Ising model on the ABC-stacked triangular lattice, with J₁, J₂, J₄, W and h

The infinite ABC-stacked triangular lattice consists of the integer points (x, y, z) with x − y ≡ z mod 3, with metric R² = x² + xy + y² + 4z². Each site has a spin σ = ±1, and H = Σ J σᵢσⱼ + Σ W σᵢσⱼσₖ − Σ h σᵢ, counting each pair once, with couplings labelled by symmetry class. W acts on every image of the triangle (0,0,0), (1,1,0), (1,0,1) (6 per site).

class | R² | example | pairs per site
1 | 3 | (0,0,0) to (1,1,0) | 3
2 | 5 | (0,0,0) to (1,0,1) | 3
4 | 9 | (0,0,0) to (3,0,0) | 3

Bound the ground-state energy per site, E₀, for (J₁, J₂, J₄, W, h) = (4, −1, 1, −1, 9), (−4, 1, 2, 1, 3) and (5, 5, −4, −2, 7).

With spatial averages M = ⟨σ⟩, C = ⟨σᵢσⱼ⟩ and T = ⟨σᵢσⱼσₖ⟩, the energy per site is E = 3J₁C₁ + 3J₂C₂ + 3J₄C₄ + 6WT − hM. An inequality that holds in every state of a small cluster can be averaged over all the cluster's symmetry images. That makes it a linear constraint on these moments in any configuration, periodic or not. Below, a, b, c, … are the values on a cluster's sites, in order, and brackets give the classes of their pairs. Each step adds a constraint that the last optimum violates, and minimizes E again. The steps were picked from a wider search, with the final certificate known.

For (4, −1, 1, −1, 9), E = −9M + 12C₁ − 3C₂ + 3C₄ − 6T. Term by term, E ≥ −33 at the moments (M, C₁, C₂, C₄, T) = (1, −1, 1, −1, 1).
On the pair a (0,0,0), b (1,1,0) [in class 1], L₁ = ⟨(1−a)(1−b)⟩ = 1 − 2M + C₁ ≥ 0. It was −2 at the last optimum; now linear programming gives E ≥ −24 at (0, −1, 1, −1, 1).
On the equilateral triangle a (2,−1,0), b (0,0,0), c (1,1,0) [all pairs in class 1], ⟨(a+b+c)²⟩ = 3 + 6C₁ ≥ 1, as the sum is odd, so L₂ = 1 + 3C₁ ≥ 0. It was −2; now E ≥ −19 at (1/3, −1/3, 1, −1, 1).
On (0,0,0), (3,0,0) [in class 4], L₃ = ⟨(1−a)(1−b)⟩ = 1 − 2M + C₄ ≥ 0. It was −2/3; now E ≥ −17 at (1/3, −1/3, 1, −1/3, 1).
On (0,0,0), (1,1,0), (1,0,1) [ab in class 1; ac, bc in 2], (a+b−c)² ≥ 1 gives L₄ = 1 + C₁ − 2C₂ ≥ 0. It was −4/3; now E ≥ −15 at (1/3, −1/3, 1/3, −1/3, 1).
On the centred triangle a (0,0,0), b (3,0,0), c (1,1,0), d (0,3,0) [ac, bc, cd in 1; ab, ad, bd in 4], ⟨(a+b+c+d−1)²⟩ = 5 − 8M + 6C₁ + 6C₄ ≥ 1, so L₅ = 2 − 4M + 3C₁ + 3C₄ ≥ 0. It was −4/3; now E ≥ −41/3 at (1/3, −1/3, 1/3, 1/9, 1).
On the tetrahedron a (2,−1,0), b (0,0,0), c (1,1,0), d (1,0,1) [ab, ac, bc in class 1; abd, acd, bcd in T], ⟨(1−a)(1−b)(1−c)(1−d) + (1+a)(1+b)(1+c)(1−d)⟩ = 2 − 2M + 6C₁ − 6T, so L₆ = 1 − M + 3C₁ − 3T ≥ 0. It was −10/3; now E ≥ −7 at (1/2, 0, 1/2, 0, 1/6).
On (0,0,0), (1,1,0), (1,0,1) [ab in 1; ac, bc in 2; abc in T], L₇ = ⟨(1−a)(1−b)(1+c)⟩ = 1 − M + C₁ − 2C₂ + T ≥ 0. It was −1/3; now E ≥ −13/2 at (1/2, 0, 1/3, 0, 1/6).
The certificate is E + 13/2 = (3/8)L₁ + (3/8)L₃ + (7/8)L₅ + (5/2)L₆ + (3/2)L₇, in which no term is negative. From above, a search of periodic cells suggests σ = −1 only at (0,0,0), with periods (1,0,1), (3,−2,−1), (1,2,−1) (4-site cell). Per cell 6 of 12, 4 of 12 and 6 of 12 pairs are antiparallel, which matches the optimum, so E₀ = −13/2.
Relative to the ordering energy (a uniformly random configuration’s energy minus this one’s), 13/2, the gap went 408%, 269%, 192%, 162%, 131%, 110%, 7.7%, 0, and dropping one constraint reopens it to 7.7% (L₁), 7.7% (L₃), 23% (L₅), 110% (L₆) or 7.7% (L₇). For general couplings the multipliers are (6J₁ + 12J₂ − 18J₄ + 18W + 3h)/8 on L₁, (6J₄ + 3h − 18J₁ − 12J₂ − 30W)/8 on L₃, (6J₁ + 4J₂ + 6J₄ + 10W − h)/8 on L₅, (−J₂ − 4W)/2 on L₆ and −3J₂/2 on L₇. Varying h alone, the proof holds for 8 ≤ h ≤ 16. Below 8 the structure is beaten by σ = −1 only where x + z ≡ 0 mod 2 (2-site cell), with moments (0, −1/3, 1/3, −1/3, 0). Above 16 it is beaten by σ = +1 everywhere, with moments (1, 1, 1, 1, 1).

For (−4, 1, 2, 1, 3), E = −3M − 12C₁ + 3C₂ + 6C₄ + 6T. With L₁ to L₇, E ≥ −27 at (0, 1, −1, −1, −1).
On (0,0,0), (3,0,0), (1,1,0) [ac, bc in 1; ab in 4], (a+b−c)² ≥ 1 gives L₈ = 1 − 2C₁ + C₄ ≥ 0. It was −2; now E ≥ −18 at (1, 1, −1, 1, −1).
On (0,0,0), (1,0,1) [in class 2], L₉ = ⟨(1−a)(1−b)⟩ = 1 − 2M + C₂ ≥ 0. It was −2; now E ≥ −15 at (0, 1, −1, 1, −1).
On the sites of L₇, L₁₀ = ⟨(1+a)(1+b)(1+c)⟩ = 1 + 3M + C₁ + 2C₂ + T ≥ 0. It was −1; now E ≥ −102/7 at (1/7, 1, −5/7, 1, −1).
On (0,0,0), (1,1,0), (1,0,1) [ab in class 1; abc in T], ⟨(1−a)(1+b)(1−c) + (1+a)(1−b)(1−c)⟩ = 2 − 2M − 2C₁ + 2T, so L₁₁ = 1 − M − C₁ + T ≥ 0. It was −8/7; now E ≥ −12 at (1/5, 1/5, −3/5, −3/5, −3/5).
On (0,0,0), (3,0,0), (0,3,0) [all pairs in class 4], (a+b+c)² ≥ 1 gives L₁₂ = 1 + 3C₄ ≥ 0. It was −4/5; now E ≥ −23/2 at (1/6, 1/3, −2/3, −1/3, −1/2).
On the sites of L₅, ⟨(a+b−c+d−1)²⟩ = 5 − 4M − 6C₁ + 6C₄ ≥ 1, so L₁₃ = 2 − 2M − 3C₁ + 3C₄ ≥ 0. It was −1/3; now E ≥ −78/7 at (1/7, 3/7, −5/7, −1/7, −3/7).
On a (0,0,0), b (1,1,0), c (1,0,1), d (−1,1,1), e (0,2,1), f (0,1,2), add these lines, whose means follow the arrows:
  3c → 3M
  ab → C₁
  ad + be + df + ef → 4C₂
  abc + acd + bce + cdf + cef → 5T
Over 2⁶ states the least sum is −3, so L₁₄ = 3 + 3M + C₁ + 4C₂ + 5T ≥ 0. It was −8/7; now E ≥ −52/5 at (1/5, 7/15, −3/5, −1/15, −1/3).
The certificate is E + 52/5 = (39/10)L₈ + (2/5)L₉ + (11/4)L₁₁ + (7/10)L₁₃ + (13/20)L₁₄. Take σ = −1 only where x − 2y + z ≡ 0, 1 mod 5 (5-site cell). Per cell 4 of 15, 12 of 15 and 8 of 15 pairs are antiparallel, which matches the optimum, so E₀ = −52/5.
Relative to the ordering energy, 52/5, the gap went 160%, 73%, 44%, 40%, 15%, 11%, 7.1%, 0, and dropping one constraint reopens it to 35% (L₈), 2.6% (L₉), 31% (L₁₁), 3.4% (L₁₃) or 7.1% (L₁₄). The simpler choice of σ = −1 only where z ≡ 0 mod 2 (2-site cell) has moments (0, 1, −1, 1, 0), so the certificate's nonzero term is L₁₃ = 2, and it lies (7/10)·2 = 7/5 above the lower bound.

For (5, 5, −4, −2, 7), E = −7M + 15C₁ + 15C₂ − 12C₄ − 12T. With L₁ to L₁₄, E ≥ −30 at (0, 1/3, −1, 1, 2/3).
On the sites of L₄, (a+b+c)² ≥ 1 gives L₁₅ = 1 + C₁ + 2C₂ ≥ 0. It was −2/3; now E ≥ −349/13 at (1/13, 9/13, −11/13, 1, 1).
On the sites of L₇, L₁₆ = ⟨(1−a)(1−b)(1−c)⟩ = 1 − 3M + C₁ + 2C₂ − T ≥ 0. It was −16/13; now E ≥ −25 at (−1/3, 5/9, −7/9, 1, 1).
On a (2,−1,0), b (0,0,0), c (3,0,0), d (1,1,0), e (1,0,1), f (2,1,1), g (0,2,1), add:
  −(d + e) → −2M
  ab + ad + bd + ef + eg + fg → 6C₁
  3be + 2cf + ae + de + df + dg → 9C₂
  −4bc → −4C₄
  af + bg − 2ce → 0, in a further class 3, with R² = 8
  ag − bf → 0, in a further class 5, with R² = 11
  −(ade + bde + def + deg) → −4T
Over 2⁷ states the least sum is −7, so L₁₇ = 7 − 2M + 6C₁ + 9C₂ − 4C₄ − 4T ≥ 0. It was −4; now E ≥ −19 at (3/17, −1/3, −5/51, 1, −1/17).
On a (0,0,0), b (1,1,0), c (−1,2,0), d (0,3,0), e (1,0,1), f (−1,1,1), g (2,1,1), k (0,2,1), add:
  −(a + c + e + f) − 2(b + k) → −8M
  ab + bc + bd + cd + eg + ek + fk + gk → 8C₁
  2(af + bg + bk + dk) + ae + be + cf + ck → 12C₂
  −2(ad + fg) → −4C₄
  −(abe + bck + bdk + beg + bek + bgk + cdk + cfk) → −8T
Over 2⁸ states the least sum is −8, so L₁₈ = 2 − 2M + 2C₁ + 3C₂ − C₄ − 2T ≥ 0. It was −10/51; now E ≥ −56/3 at (0, −1/3, −1/9, 1, 0).
The certificate is E + 56/3 = (4/15)L₂ + (7/5)L₆ + (11/10)L₁₇ + (17/10)L₁₈ + (59/10)(1 − C₄). Take σ = −1 only where 2x + z ≡ 0, 1, 2 mod 6 (6-site cell). Per cell 12 of 18, 10 of 18 and 0 of 18 pairs are antiparallel, which matches the optimum, so E₀ = −56/3.
Relative to the ordering energy, 56/3, the gap went 61%, 44%, 34%, 1.8%, 0, and dropping one constraint reopens it to 1.1% (L₂), 19% (L₆), 2.5% (L₁₇) or 1.8% (L₁₈). As T = (2/5)L₂ − (2/5)L₆ − (1/10)L₁₇ + (3/10)L₁₈ + (1/10)(1 − C₄), any configuration within ε of E₀ has −(2/7)ε ≤ T ≤ (3/2)ε.

The searches whose results were kept took 2 s.